Which orbitals need the T2′ condition

Example 1: thiazyl fluoride, in 6-31G

Thiazyl fluoride (FNS, SMILES N#SF). Its nuclei are fixed at these points, in Å:
N 0.58 −1.243 0
S −0.414 −0.229 0
F 0.285 1.374 0
We keep 18 electrons in 24 localized RHF/6-31G orbitals, and freeze 14 core electrons. Filled in Hartree–Fock: 1 = sp(N), 2 = σ(N–S), 3 = πz(N–S), 4 = π(N–S), 5 = sp(S), 6 = σ(S–F), 7 = s(F), 8 = p(F), 9 = pz(F). Empty: 10 = πz*(N–S), 11 = σ*(N–S), 12 = σ*(N–S–F). Outer (empty, and beyond the valence shells): 13–16 = s, px, py, pz on N; 17–20 = s, px, py, pz on S; 21–24 = s, px, py, pz on F.

H is the Hamiltonian in these orbitals, defined by its integrals rounded to doubles, and E₀ is its lowest singlet energy, in this finite basis and not the continuum. Energies are in millihartree, measured from the Hartree–Fock energy, rounded to −551.13641 hartree. Hartree–Fock means the solution that our iterations reach, which need not be the lowest. Bounds are proved, rounding errors included, and other numbers are only computed. The bounds are rounded outwards, and the windows between them come from the printed numbers, as do percentages. A solve can stop short of its optimum, usually by under 0.1 millihartree, so two solves of the same program can differ slightly.

A lower bound L comes from a semidefinite program that writes H − L as a sum of squares, plus terms that vanish at this electron number and spin. The P, Q and G conditions supply the squares O†O in which O is a sum of terms a_p a_q (P), of terms a†_p a†_q (Q), or of terms a†_p a_q and a constant (G). The T2′ condition supplies (C + u)†(C + u) + (C + v)(C + v)†, whose three-body parts cancel. Here C is a sum of cubic terms a†_p a_q a_r, and u and v are sums of single annihilators. We use the doublet part of T2′, in which C has spin ½ and is a sum of terms E_pq a_r, where E_pq = a†_p↑ a_q↑ + a†_p↓ a_q↓. The dual program minimizes the energy over one- and two-electron density matrices that give the vanishing terms a zero mean and no allowed square a negative one. No real state need have these relaxed density matrices. A square's mean is a quadratic form in its coefficients, so each condition says that this form's matrix has no negative eigenvalue. To write it, we normal-order the terms with respect to Hartree–Fock, and count distinct products of spin-orbital operators as orthonormal.

An upper bound comes from a trial state, for which we try two or more choices of orbitals and starting point, suggested by a rough solve with T2′, and keep the most promising. Apart from the bound, we compute the state's second-order perturbation correction, from a random sample of its terms if there are too many to sum.

A selected-CI trial state of about 1 million determinants in localized orbitals gives E₀ ≤ −335.0, and second-order perturbation theory would lower its energy by 3.2. P, Q and G give E₀ ≥ −420.4, so the window between the bounds is 85.4 wide.

The whole T2′ matrix has rows for 24³ = 13824 index triples pqr. It gives E₀ ≥ −341.9, a window of 6.9. To see which orbitals it needs, we now allow only the triples with at least two indices in a set A, and let u and v range over all orbitals. Each round tries adding each group of orbitals to A, and also loosening the rule so that a triple needs one index fewer in A, and keeps the change that gains most per new triple. We stop once we have 94% of the whole matrix's gain or 70% of its triples, or when only one group is left. A group's change in occupation is the sum of |occupation − Hartree–Fock occupation| over its orbitals.
group | orbitals | change in occupation in the trial state | in the relaxed density matrices of P, Q and G
sp(N) | 1 | 0.029 | 0.047
σ(N–S) | 2, 11 | 0.061 | 0.083
π(N–S) | 3, 4, 10 | 0.317 | 0.440
sp(S) | 5 | 0.022 | 0.042
σ(S–F) | 6 | 0.041 | 0.064
filled(F) | 7–9 | 0.070 | 0.118
σ(N–S–F) | 12 | 0.120 | 0.161
outer s(N) | 13 | 0.008 | 0.012
outer p(N) | 14–16 | 0.019 | 0.032
outer s(S) | 17 | 0.007 | 0.019
outer p(S) | 18–20 | 0.014 | 0.034
outer s(F) | 21 | 0.008 | 0.012
outer p(F) | 22–24 | 0.039 | 0.047

Before trying a change, we find the lowest and the fifth-lowest eigenvalue of the enlarged T2′ matrix at the present relaxed density matrices, in thousandths. A negative eigenvalue is a violation, and any above −0.05 is shown as 0. We also find the excess pair energy: how much lower the relaxed density matrices put the mean of H's double excitations ij → ab, from occupied to empty orbitals, than the trial state does. It counts the excitations whose four indices would contain an allowed triple for the first time. We leave it out where it is negligible for every change, and altogether if the relaxed one-electron density matrix, with either none or all of the triples, is far from the trial state's.

Round 1, with A empty.
change | new triples | lowest eigenvalue | fifth | excess pair energy
sp(N) | 70 | 0 | 0 | 5.7
σ(N–S) | 272 | −0.8 | 0 | 11.0
π(N–S) | 594 | −6.6 | −4.5 | 19.4
sp(S) | 70 | 0 | 0 | 5.9
σ(S–F) | 70 | 0 | 0 | 4.4
filled(F) | 594 | −1.3 | −0.2 | 15.1
σ(N–S–F) | 70 | 0 | 0 | 6.0
outer s(N) | 70 | 0 | 0 | 0.8
outer p(N) | 594 | 0 | 0 | 4.1
outer s(S) | 70 | 0 | 0 | 0.6
outer p(S) | 594 | 0 | 0 | 2.9
outer s(F) | 70 | 0 | 0 | 0.5
outer p(F) | 594 | −0.1 | 0 | 8.0
Gains (here and below, from the unrounded bounds), largest first: π(N–S) 0.81, filled(F) 0.76, σ(N–S) 0.01, sp(N) 0.00, sp(S) 0.00, σ(S–F) 0.00, σ(N–S–F) 0.00, outer s(N) 0.00, outer p(N) 0.00, outer s(S) 0.00, outer p(S) 0.00, outer s(F) 0.00, outer p(F) 0.00.
We add π(N–S), which allows 3³ + 3·3²·21 = 594 triples and gives E₀ ≥ −419.6, a window of 84.6.

Round 2, with A = {3, 4, 10}.
change | new triples | lowest eigenvalue | fifth | excess pair energy
sp(N) | 430 | −5.7 | −4.4 | 9.8
σ(N–S) | 956 | −8.9 | −5.6 | 15.0
sp(S) | 430 | −5.7 | −4.7 | 9.4
σ(S–F) | 430 | −7.1 | −3.2 | 7.7
filled(F) | 1566 | −8.1 | −4.9 | 17.9
σ(N–S–F) | 430 | −8.4 | −5.5 | 10.6
outer s(N) | 430 | −2.9 | −0.9 | 3.3
outer p(N) | 1566 | −7.4 | −3.0 | 8.8
outer s(S) | 430 | −3.2 | −2.0 | 2.8
outer p(S) | 1566 | −6.7 | −3.4 | 8.0
outer s(F) | 430 | −1.1 | −0.6 | 1.4
outer p(F) | 1566 | −3.6 | −2.4 | 9.2
looser rule | 3969 | −24.2 | −15.6 | 20.6
Gains, largest first: looser rule 22.6, σ(N–S) 7.0, outer p(N) 4.3, filled(F) 4.1, outer p(S) 3.1, sp(N) 3.0, sp(S) 2.4, σ(N–S–F) 1.6, σ(S–F) 0.99, outer p(F) 0.92, outer s(N) 0.82, outer s(S) 0.77, outer s(F) 0.16.
We add σ(N–S), which allows 5³ + 3·5²·19 = 1550 triples and gives E₀ ≥ −412.6, a window of 77.6.

Round 3, with A = {2–4, 10, 11}.
change | new triples | lowest eigenvalue | fifth | excess pair energy
sp(N) | 610 | −7.2 | −4.9 | 8.3
sp(S) | 610 | −6.7 | −4.7 | 9.7
σ(S–F) | 610 | −9.1 | −3.4 | 9.1
filled(F) | 2034 | −9.1 | −5.9 | 18.6
σ(N–S–F) | 610 | −8.4 | −5.0 | 11.2
outer s(N) | 610 | −3.7 | −1.6 | 3.7
outer p(N) | 2034 | −6.4 | −3.4 | 5.9
outer s(S) | 610 | −4.9 | −2.4 | 3.6
outer p(S) | 2034 | −7.8 | −4.3 | 7.4
outer s(F) | 610 | −1.7 | −1.0 | 1.5
outer p(F) | 2034 | −4.7 | −3.3 | 9.3
looser rule | 5415 | −20.1 | −15.2 | 18.8
Gains, largest first: looser rule 32.7, sp(N) 10.0, outer p(N) 8.4, outer p(S) 8.1, filled(F) 7.4, sp(S) 6.7, σ(N–S–F) 4.8, outer s(N) 3.3, outer s(S) 3.1, σ(S–F) 3.0, outer p(F) 2.6, outer s(F) 0.72.
We add sp(N), which allows 6³ + 3·6²·18 = 2160 triples and gives E₀ ≥ −402.6, a window of 67.6.

Round 4, with A = {1–4, 10, 11}.
change | new triples | lowest eigenvalue | fifth | excess pair energy
sp(S) | 682 | −6.8 | −5.1 | 9.7
σ(S–F) | 682 | −9.5 | −3.8 | 9.3
filled(F) | 2214 | −9.5 | −6.0 | 18.6
σ(N–S–F) | 682 | −7.8 | −6.1 | 10.3
outer s(N) | 682 | −3.6 | −1.7 | 0.8
outer p(N) | 2214 | −5.1 | −3.6 | 2.2
outer s(S) | 682 | −4.6 | −2.4 | 3.3
outer p(S) | 2214 | −7.4 | −4.0 | 6.3
outer s(F) | 682 | −1.9 | −1.1 | 1.5
outer p(F) | 2214 | −4.4 | −3.7 | 9.0
looser rule | 5832 | −19.9 | −12.9 | 14.3
Gains, largest first: looser rule 30.0, filled(F) 8.8, outer p(S) 8.8, outer p(N) 8.7, sp(S) 8.1, σ(N–S–F) 6.2, σ(S–F) 4.2, outer s(N) 4.1, outer s(S) 3.5, outer p(F) 3.1, outer s(F) 0.97.
We add sp(S), which allows 7³ + 3·7²·17 = 2842 triples and gives E₀ ≥ −394.4, a window of 59.4.

Round 5, with A = {1–5, 10, 11}.
change | new triples | lowest eigenvalue | fifth | excess pair energy
σ(S–F) | 742 | −12.6 | −4.2 | 10.7
filled(F) | 2358 | −10.6 | −6.2 | 18.4
σ(N–S–F) | 742 | −9.1 | −5.1 | 8.5
outer s(N) | 742 | −3.7 | −1.5 | 0.5
outer p(N) | 2358 | −5.0 | −2.9 | 1.5
outer s(S) | 742 | −4.0 | −2.1 | 1.5
outer p(S) | 2358 | −5.4 | −3.3 | 3.3
outer s(F) | 742 | −2.2 | −1.3 | 1.4
outer p(F) | 2358 | −4.3 | −3.5 | 8.0
looser rule | 6069 | −18.5 | −10.7 | 9.8
Gains, largest first: looser rule 29.1, filled(F) 10.9, outer p(N) 8.9, outer p(S) 8.5, σ(N–S–F) 7.3, σ(S–F) 6.6, outer s(S) 4.5, outer s(N) 4.2, outer p(F) 3.8, outer s(F) 1.3.
We add σ(N–S–F), which allows 8³ + 3·8²·16 = 3584 triples and gives E₀ ≥ −387.1, a window of 52.1.

Round 6, with A = {1–5, 10–12}.
change | new triples | lowest eigenvalue | fifth | excess pair energy
σ(S–F) | 790 | −9.0 | −3.1 | 3.9
filled(F) | 2466 | −8.4 | −5.7 | 14.7
outer s(N) | 790 | −3.2 | −1.2 | 0.5
outer p(N) | 2466 | −4.2 | −2.6 | 1.6
outer s(S) | 790 | −4.2 | −1.8 | 1.3
outer p(S) | 2466 | −5.1 | −2.8 | 3.6
outer s(F) | 790 | −2.3 | −1.3 | 0.1
outer p(F) | 2466 | −5.4 | −4.0 | 7.8
looser rule | 6144 | −14.5 | −8.7 | 5.5
Gains, largest first: looser rule 27.7, filled(F) 13.5, outer p(S) 9.2, σ(S–F) 8.0, outer p(N) 8.0, outer p(F) 5.5, outer s(S) 5.0, outer s(N) 4.1, outer s(F) 1.7.
We add σ(S–F), which allows 9³ + 3·9²·15 = 4374 triples and gives E₀ ≥ −379.1, a window of 44.1.

Round 7, with A = {1–6, 10–12}.
change | new triples | lowest eigenvalue | fifth | excess pair energy
filled(F) | 2538 | −8.3 | −5.7 | 18.7
outer s(N) | 826 | −3.0 | −1.1 | 0.3
outer p(N) | 2538 | −3.9 | −2.0 | 0.9
outer s(S) | 826 | −3.4 | −1.4 | 0.7
outer p(S) | 2538 | −3.9 | −2.0 | 1.6
outer s(F) | 826 | −2.4 | −1.4 | 2.7
outer p(F) | 2538 | −5.7 | −3.7 | 8.8
looser rule | 6075 | −9.3 | −6.9 | 7.1
Gains, largest first: looser rule 24.6, filled(F) 22.5, outer p(F) 8.8, outer p(S) 7.0, outer p(N) 6.9, outer s(S) 4.3, outer s(N) 3.7, outer s(F) 2.4.
We add filled(F), which allows 12³ + 3·12²·12 = 6912 triples and gives E₀ ≥ −356.5, a window of 21.5.

Round 8, with A = {1–12}.
change | new triples | lowest eigenvalue | fifth
outer s(N) | 862 | −2.6 | −0.9
outer p(N) | 2538 | −3.3 | −1.5
outer s(S) | 862 | −2.6 | −0.8
outer p(S) | 2538 | −2.9 | −1.1
outer s(F) | 862 | −1.6 | −0.6
outer p(F) | 2538 | −2.4 | −1.2
looser rule | 5184 | −4.0 | −2.4
Gains, largest first: looser rule 14.2, outer p(N) 5.4, outer p(F) 5.3, outer p(S) 5.1, outer s(S) 3.3, outer s(N) 3.0, outer s(F) 2.5.
We add outer s(S), which allows 13³ + 3·13²·11 = 7774 triples and gives E₀ ≥ −353.2, a window of 18.2.

Round 9, with A = {1–12, 17}.
change | new triples | lowest eigenvalue | fifth
outer s(N) | 850 | −2.3 | −0.6
outer p(N) | 2466 | −2.9 | −1.4
outer p(S) | 2466 | −1.6 | −0.9
outer s(F) | 850 | −1.5 | −0.5
outer p(F) | 2466 | −2.3 | −1.1
looser rule | 4719 | −3.3 | −2.1
Gains, largest first: looser rule 11.0, outer p(F) 4.9, outer p(N) 4.6, outer p(S) 3.3, outer s(N) 2.5, outer s(F) 2.3.
We add outer s(N), which allows 14³ + 3·14²·10 = 8624 triples and gives E₀ ≥ −350.7, a window of 15.7.

Round 10, with A = {1–13, 17}.
change | new triples | lowest eigenvalue | fifth
outer p(N) | 2358 | −1.4 | −0.7
outer p(S) | 2358 | −1.3 | −0.6
outer s(F) | 826 | −1.4 | −0.5
outer p(F) | 2358 | −2.1 | −0.9
looser rule | 4200 | −2.8 | −1.7
Gains, largest first: looser rule 8.5, outer p(F) 4.7, outer p(N) 3.0, outer p(S) 2.8, outer s(F) 2.3.
We add outer s(F), which allows 15³ + 3·15²·9 = 9450 triples and gives E₀ ≥ −348.4, a window of 13.4.

Round 11, with A = {1–13, 17, 21}.
change | new triples | lowest eigenvalue | fifth
outer p(N) | 2214 | −1.3 | −0.7
outer p(S) | 2214 | −1.3 | −0.5
outer p(F) | 2214 | −1.8 | −0.9
looser rule | 3645 | −2.3 | −1.5
Gains, largest first: looser rule 6.3, outer p(F) 3.7, outer p(N) 2.9, outer p(S) 2.5.
We loosen the rule to at least one index in A, which allows 24³ − 9³ = 13095 triples and gives E₀ ≥ −342.1, a window of 7.1.

So 95% of the triples gain 78.3 of the possible 78.5, or 100%.

Example 2: NS⁺ at 1.23 Å (singlet), in 6-31G**

The definitions and methods carry over from above, with every symbol now referring to this example.

NS⁺, with its nuclei 1.23 Å apart along z. We keep 10 electrons in 26 localized RHF/6-31G** orbitals, and freeze 12 core electrons. Filled in Hartree–Fock: 1 = sp(N), 2 = σ(N–S), 3 = πx(N–S), 4 = πy(N–S), 5 = sp(S). Empty: 6 = σ*(N–S), 7 = πx*(N–S), 8 = πy*(N–S). Outer (empty, and beyond the valence shells): 9–17 = s, px, py, pz, dxy, dyz, dz², dxz, dx²−y² on N; 18–26 = s, px, py, pz, dxy, dyz, dz², dxz, dx²−y² on S.

Energies are in millihartree, measured from the Hartree–Fock energy, rounded to −451.48695 hartree.

A selected-CI trial state of about 1 million determinants in natural orbitals gives E₀ ≤ −284.8, and second-order perturbation theory would lower its energy by 0.60. P, Q and G give E₀ ≥ −356.0, so the window between the bounds is 71.2 wide.

The whole T2′ matrix has rows for 26³ = 17576 index triples pqr. It gives E₀ ≥ −287.9, a window of 3.1. To see which orbitals it needs, we now allow only the triples with at least one index in a set A, and let u and v range over all orbitals. Each round tries adding each group of orbitals to A, and keeps the change that gains most per new triple. Where two tries are the same up to symmetry, we may solve just one.
group | orbitals | change in occupation in the trial state | in the relaxed density matrices of P, Q and G
sp(N) | 1 | 0.041 | 0.080
σ(N–S) | 2, 6 | 0.047 | 0.063
πx(N–S) | 3, 7 | 0.151 | 0.200
πy(N–S) | 4, 8 | 0.151 | 0.200
sp(S) | 5 | 0.049 | 0.063
outer s(N) | 9 | 0.006 | 0.007
outer p(N) | 10–12 | 0.014 | 0.018
outer d(N) | 13–17 | 0.024 | 0.033
outer s(S) | 18 | 0.005 | 0.006
outer p(S) | 19–21 | 0.010 | 0.014
outer d(S) | 22–26 | 0.038 | 0.055

Round 1, with A empty.
change | new triples | lowest eigenvalue | fifth | excess pair energy
sp(N) | 1951 | −7.8 | −5.7 | 13.9
σ(N–S) | 3752 | −11.9 | −6.1 | 31.1
πx(N–S) | 3752 | −21.0 | −12.8 | 28.8
πy(N–S) | 3752 | −21.0 | −12.8 | 28.8
sp(S) | 1951 | −18.3 | −7.5 | 17.5
outer s(N) | 1951 | −0.5 | −0.2 | 1.6
outer p(N) | 5409 | −1.0 | −0.8 | 4.4
outer d(N) | 8315 | −2.9 | −2.2 | 22.3
outer s(S) | 1951 | −0.4 | −0.1 | 1.2
outer p(S) | 5409 | −0.5 | −0.4 | 3.5
outer d(S) | 8315 | −5.9 | −2.9 | 24.9
Gains (here and below, from the unrounded bounds), largest first: outer d(N) 11.7, outer d(S) 11.0, πx(N–S) 10.7, πy(N–S) 10.7, σ(N–S) 9.3, sp(S) 5.0, sp(N) 3.6, outer p(N) 1.6, outer p(S) 0.52, outer s(N) 0.01, outer s(S) 0.00.
We add πx(N–S), which allows 26³ − 24³ = 3752 triples and gives E₀ ≥ −345.3, a window of 60.5.

Round 2, with A = {3, 7}.
change | new triples | lowest eigenvalue | fifth | excess pair energy
sp(N) | 1657 | −8.7 | −2.4 | 10.2
σ(N–S) | 3176 | −11.3 | −5.4 | 20.5
πy(N–S) | 3176 | −13.1 | −7.1 | 20.0
sp(S) | 1657 | −14.9 | −4.1 | 10.7
outer s(N) | 1657 | −0.6 | −0.4 | 1.2
outer p(N) | 4563 | −1.8 | −1.2 | 3.3
outer d(N) | 6965 | −6.3 | −2.8 | 15.2
outer s(S) | 1657 | −0.5 | −0.4 | 0.9
outer p(S) | 4563 | −1.3 | −1.0 | 2.4
outer d(S) | 6965 | −8.4 | −4.4 | 15.3
Gains, largest first: πy(N–S) 20.2, outer d(N) 19.6, outer d(S) 19.2, σ(N–S) 18.9, sp(S) 11.4, sp(N) 10.5, outer p(N) 5.4, outer p(S) 3.8, outer s(N) 1.4, outer s(S) 0.93.
We add sp(S), which allows 26³ − 23³ = 5409 triples and gives E₀ ≥ −333.9, a window of 49.1.

Round 3, with A = {3, 5, 7}.
change | new triples | lowest eigenvalue | fifth | excess pair energy
sp(N) | 1519 | −7.5 | −2.3 | 9.8
σ(N–S) | 2906 | −9.7 | −3.9 | 16.5
πy(N–S) | 2906 | −11.9 | −5.3 | 16.5
outer s(N) | 1519 | −0.7 | −0.4 | 1.0
outer p(N) | 4167 | −1.7 | −1.0 | 3.0
outer d(N) | 6335 | −5.7 | −2.4 | 13.9
outer s(S) | 1519 | −0.7 | −0.3 | 0.2
outer p(S) | 4167 | −1.2 | −0.8 | 1.5
outer d(S) | 6335 | −3.8 | −2.8 | 7.6
Gains, largest first: πy(N–S) 21.6, outer d(N) 19.4, σ(N–S) 19.2, outer d(S) 14.2, sp(N) 11.8, outer p(N) 5.7, outer p(S) 4.2, outer s(N) 1.7, outer s(S) 1.1.
We add sp(N), which allows 26³ − 22³ = 6928 triples and gives E₀ ≥ −322.1, a window of 37.3.

Round 4, with A = {1, 3, 5, 7}.
change | new triples | lowest eigenvalue | fifth | excess pair energy
σ(N–S) | 2648 | −8.4 | −2.7 | 13.4
πy(N–S) | 2648 | −10.6 | −3.5 | 12.7
outer s(N) | 1387 | −0.7 | −0.3 | 0.4
outer p(N) | 3789 | −1.4 | −0.7 | 1.7
outer d(N) | 5735 | −4.1 | −1.9 | 8.6
outer s(S) | 1387 | −0.6 | −0.3 | 0.2
outer p(S) | 3789 | −1.0 | −0.7 | 1.1
outer d(S) | 5735 | −3.2 | −2.3 | 6.1
Gains, largest first: πy(N–S) 21.5, σ(N–S) 20.0, outer d(N) 14.8, outer d(S) 13.2, outer p(N) 5.1, outer p(S) 4.0, outer s(N) 1.5, outer s(S) 1.0.
We add πy(N–S), which allows 26³ − 20³ = 9576 triples and gives E₀ ≥ −300.5, a window of 15.7.

Round 5, with A = {1, 3–5, 7, 8}.
change | new triples | lowest eigenvalue | fifth | excess pair energy
σ(N–S) | 2168 | −4.7 | −1.4 | 6.9
outer s(N) | 1141 | −0.3 | −0.1 | 0.1
outer p(N) | 3087 | −0.7 | −0.3 | 0.7
outer d(N) | 4625 | −2.4 | −1.0 | 4.1
outer s(S) | 1141 | −0.2 | −0.1 | 0.0
outer p(S) | 3087 | −0.6 | −0.3 | 0.6
outer d(S) | 4625 | −1.8 | −0.8 | 1.9
Gains, largest first: σ(N–S) 11.9, outer d(N) 7.0, outer d(S) 5.1, outer p(N) 2.2, outer p(S) 1.9, outer s(N) 0.82, outer s(S) 0.40.
We add σ(N–S), which allows 26³ − 18³ = 11744 triples and gives E₀ ≥ −288.6, a window of 3.8.

So 67% of the triples gain 67.4 of the possible 68.1, or 99%.

Example 3: sulfur difluoride with its F1–S–F3 angle at 115°, in 6-31G

The definitions and methods carry over from above, with every symbol now referring to this example.

Sulfur difluoride (F₂S, SMILES FSF, with its heavy atoms numbered from the left), with its F1–S–F3 angle set to 115°. Its nuclei are fixed at these points, in Å:
F1 0 −1.377 0.413
S 0 0 −0.464
F3 0 1.377 0.413
We keep 20 electrons in 24 localized RHF/6-31G orbitals, and freeze 14 core electrons. Filled in Hartree–Fock: 1 = s(F1), 2 = p(F1), 3 = px(F1), 4 = σ(F1–S), 5 = s(S), 6 = px(S), 7 = σ(S–F3), 8 = s(F3), 9 = p(F3), 10 = px(F3). Empty: 11 = σ*(F1–S), 12 = σ*(S–F3). Outer (empty, and beyond the valence shells): 13–16 = s, px, py, pz on F1; 17–20 = s, px, py, pz on S; 21–24 = s, px, py, pz on F3.

Energies are in millihartree, measured from the Hartree–Fock energy, rounded to −596.19847 hartree.

A selected-CI trial state of about 1 million determinants in localized orbitals gives E₀ ≤ −318.7, and second-order perturbation theory would lower its energy by 1.9. P, Q and G give E₀ ≥ −386.1, so the window between the bounds is 67.4 wide.

The whole T2′ matrix has rows for 24³ = 13824 index triples pqr. It gives E₀ ≥ −322.7, a window of 4.0. To see which orbitals it needs, we now allow only the triples with at least two indices in a set A, and let u and v range over all orbitals. Each round tries adding each group of orbitals to A, and also loosening the rule so that a triple needs one index fewer in A, and keeps the change that gains most per new triple. Where two tries are the same up to symmetry, we may solve just one.
group | orbitals | change in occupation in the trial state | in the relaxed density matrices of P, Q and G
filled(F1) | 1–3 | 0.054 | 0.086
σ(F1–S) | 4, 11 | 0.101 | 0.153
filled(S) | 5, 6 | 0.042 | 0.091
σ(S–F3) | 7, 12 | 0.101 | 0.153
filled(F3) | 8–10 | 0.054 | 0.086
outer(F1) | 13–16 | 0.045 | 0.055
outer(S) | 17–20 | 0.024 | 0.050
outer(F3) | 21–24 | 0.045 | 0.055

We start with σ(S–F3), where the trial state changes the occupations most. That allows 2³ + 3·2²·22 = 272 triples and gives E₀ ≥ −386.1, a window of 67.4.

Round 1, with A = {7, 12}.
change | new triples | lowest eigenvalue | fifth | excess pair energy
filled(F1) | 1278 | −3.0 | −2.3 | 16.8
σ(F1–S) | 752 | −5.4 | −2.7 | 12.1
filled(S) | 752 | −6.4 | −4.3 | 13.3
filled(F3) | 1278 | −4.2 | −3.4 | 17.3
outer(F1) | 1888 | −3.2 | −1.4 | 15.8
outer(S) | 1888 | −5.7 | −2.4 | 9.1
outer(F3) | 1888 | −5.1 | −2.4 | 15.9
looser rule | 2904 | −13.7 | −8.0 | 14.0
Gains (here and below, from the unrounded bounds), largest first: looser rule 11.3, filled(F3) 9.4, outer(F3) 6.3, filled(S) 2.4, outer(F1) 2.0, filled(F1) 1.8, outer(S) 1.8, σ(F1–S) 0.96.
We add filled(F3), which allows 5³ + 3·5²·19 = 1550 triples and gives E₀ ≥ −376.7, a window of 58.0.

Round 2, with A = {7–10, 12}.
change | new triples | lowest eigenvalue | fifth | excess pair energy
filled(F1) | 2034 | −5.7 | −3.8 | 16.8
σ(F1–S) | 1292 | −7.7 | −4.9 | 11.6
filled(S) | 1292 | −10.1 | −6.4 | 14.2
outer(F1) | 2824 | −4.4 | −3.3 | 16.0
outer(S) | 2824 | −7.8 | −4.1 | 8.7
outer(F3) | 2824 | −4.8 | −3.6 | 3.4
looser rule | 5415 | −15.6 | −9.4 | 10.9
Gains, largest first: looser rule 19.3, filled(S) 9.1, outer(F3) 8.5, outer(S) 6.3, σ(F1–S) 4.5, filled(F1) 4.1, outer(F1) 3.9.
We add filled(S), which allows 7³ + 3·7²·17 = 2842 triples and gives E₀ ≥ −367.5, a window of 48.8.

Round 3, with A = {5–10, 12}.
change | new triples | lowest eigenvalue | fifth | excess pair energy
filled(F1) | 2358 | −7.7 | −4.6 | 17.1
σ(F1–S) | 1532 | −9.3 | −6.2 | 10.3
outer(F1) | 3208 | −5.5 | −3.6 | 15.5
outer(S) | 3208 | −6.5 | −3.8 | 4.4
outer(F3) | 3208 | −4.0 | −2.4 | 1.4
looser rule | 6069 | −12.1 | −9.1 | 8.9
Gains, largest first: looser rule 23.3, σ(F1–S) 10.7, filled(F1) 8.8, outer(F3) 8.4, outer(S) 8.0, outer(F1) 6.6.
We add σ(F1–S), which allows 9³ + 3·9²·15 = 4374 triples and gives E₀ ≥ −356.8, a window of 38.1.

Round 4, with A = {4–12}.
change | new triples | lowest eigenvalue | fifth | excess pair energy
filled(F1) | 2538 | −8.2 | −5.5 | 17.0
outer(F1) | 3400 | −6.6 | −4.6 | 13.9
outer(S) | 3400 | −5.2 | −3.0 | 2.1
outer(F3) | 3400 | −3.3 | −1.9 | 0.9
looser rule | 6075 | −8.2 | −6.2 | 6.4
Gains, largest first: looser rule 23.0, filled(F1) 19.8, outer(F1) 13.9, outer(S) 8.4, outer(F3) 7.8.
We add filled(F1), which allows 12³ + 3·12²·12 = 6912 triples and gives E₀ ≥ −337.0, a window of 18.3.

Round 5, with A = {1–12}.
change | new triples | lowest eigenvalue | fifth
outer(F1) | 3328 | −2.6 | −1.4
outer(S) | 3328 | −3.6 | −1.5
outer(F3) | 3328 | −2.6 | −1.4
looser rule | 5184 | −3.6 | −2.5
Gains, largest first: looser rule 14.0, outer(F1) 6.4, outer(F3) 6.4, outer(S) 6.2.
We loosen the rule to at least one index in A, which allows 24³ − 12³ = 12096 triples and gives E₀ ≥ −323.0, a window of 4.3.

So 88% of the triples gain 63.1 of the possible 63.4, or 100%.